Bounds without integrals for a well between two plateaus

(a) A particle on the line has H = −d²/dx² + V with V = −tanh³x + 8 tanh²x (ħ²/2m = 1). E₀ is its lowest energy. Enclose E₀ between the extremes of local energies.
(b) As in (a), with V = −2 tanh³x + 8 tanh²x.

Bounds are rounded outwards (lower ones down, upper ones up). Gaps and percentages come from the rounded numbers as printed.

(a) Put t = tanh x ∈ (−1, 1), so that t′ = 1 − t² and V = 8t² − t³, which tends to 9 on the left and 7 on the right.

The positive function φ = exp(−∫W dx) has the local energy U = Hφ/φ = V + W′ − W². Barta's inequality gives E₀ ≥ inf U. If φ has finite energy, its energy is an average of U, so E₀ ≤ sup U too.

With W = bt³ + at, U = −b²t⁶ − (2ab + 3b)t⁴ − t³ + (−a² − a + 3b + 8)t² + a, and inf U is largest near a = 2.26 and b = −0.106. For W = 9t/4 − t³/8,
  W′ = 3t⁴/8 − 21t²/8 + 9/4 and W² = t⁶/64 − 9t⁴/16 + 81t²/16
  U = −t⁶/64 + 15t⁴/16 − t³ + 5t²/16 + 9/4
  U − 9/4 = −t⁶/64 + 15t⁴/16 − t³ + 5t²/16 = (4/5)t²(t − 5/8)² + (1/64)t⁴(t + 1)(1 − t) + 39t⁴/320 ≥ 0
so E₀ ≥ 9/4 = 2.25.

The same form can make sup U small instead. For W = t³/10 + 62t/25,
  W′ = −3t⁴/10 − 109t²/50 + 62/25 and W² = t⁶/100 + 62t⁴/125 + 3844t²/625
  U = −t⁶/100 − 199t⁴/250 − t³ − 413t²/1250 + 62/25
  62/25 − U = t⁶/100 + 199t⁴/250 + t³ + 413t²/1250 = (625/826)t²(t + 413/625)² + t⁶/100 + 2031t⁴/51625 ≥ 0
so E₀ ≤ 62/25 = 2.48. Here W runs from −129/50 to 129/50, so φ decays at both ends.

So 2.250 ≤ E₀ ≤ 2.480, a gap of 9.7% of the zero-point energy. Numerically (uncertified) E₀ ≈ 2.3636. On the same scale the lower bound misses it by 4.8%, and the upper by 4.9%.

(b) Put t = tanh x ∈ (−1, 1), so that t′ = 1 − t² and V = 8t² − 2t³, which tends to 10 on the left and 6 on the right.

With W = bt³ + at, U = −b²t⁶ − (2ab + 3b)t⁴ − 2t³ + (−a² − a + 3b + 8)t² + a, and inf U is largest near a = 2.14 and b = −0.217. For W = 13t/6 − t³/4,
  W′ = 3t⁴/4 − 35t²/12 + 13/6 and W² = t⁶/16 − 13t⁴/12 + 169t²/36
  U = −t⁶/16 + 11t⁴/6 − 2t³ + 7t²/18 + 13/6
  U − 25/12 = −t⁶/16 + 11t⁴/6 − 2t³ + 7t²/18 + 1/12 = (t − 2/3)²[(50/153)(t + 17/30)² + t²(1 − t)(t/16 + 7/48) + 3127t²/2448] + (107/2916 − 2t/81) ≥ 0
so E₀ ≥ 25/12 > 2.08.

The same form can make sup U small instead. For W = t³/5 + 13t/5,
  W′ = −3t⁴/5 − 2t² + 13/5 and W² = t⁶/25 + 26t⁴/25 + 169t²/25
  U = −t⁶/25 − 41t⁴/25 − 2t³ − 19t²/25 + 13/5
  13/5 − U = t⁶/25 + 41t⁴/25 + 2t³ + 19t²/25 = (25/19)t²(t + 19/25)² + t⁶/25 + 154t⁴/475 ≥ 0
so E₀ ≤ 13/5 = 2.6. Here W runs from −14/5 to 14/5, so φ decays at both ends.

So 2.08 ≤ E₀ ≤ 2.60, a gap of 22% of the zero-point energy. Numerically (uncertified) E₀ ≈ 2.337. On the same scale the lower bound misses it by 11%, and the upper by 11%.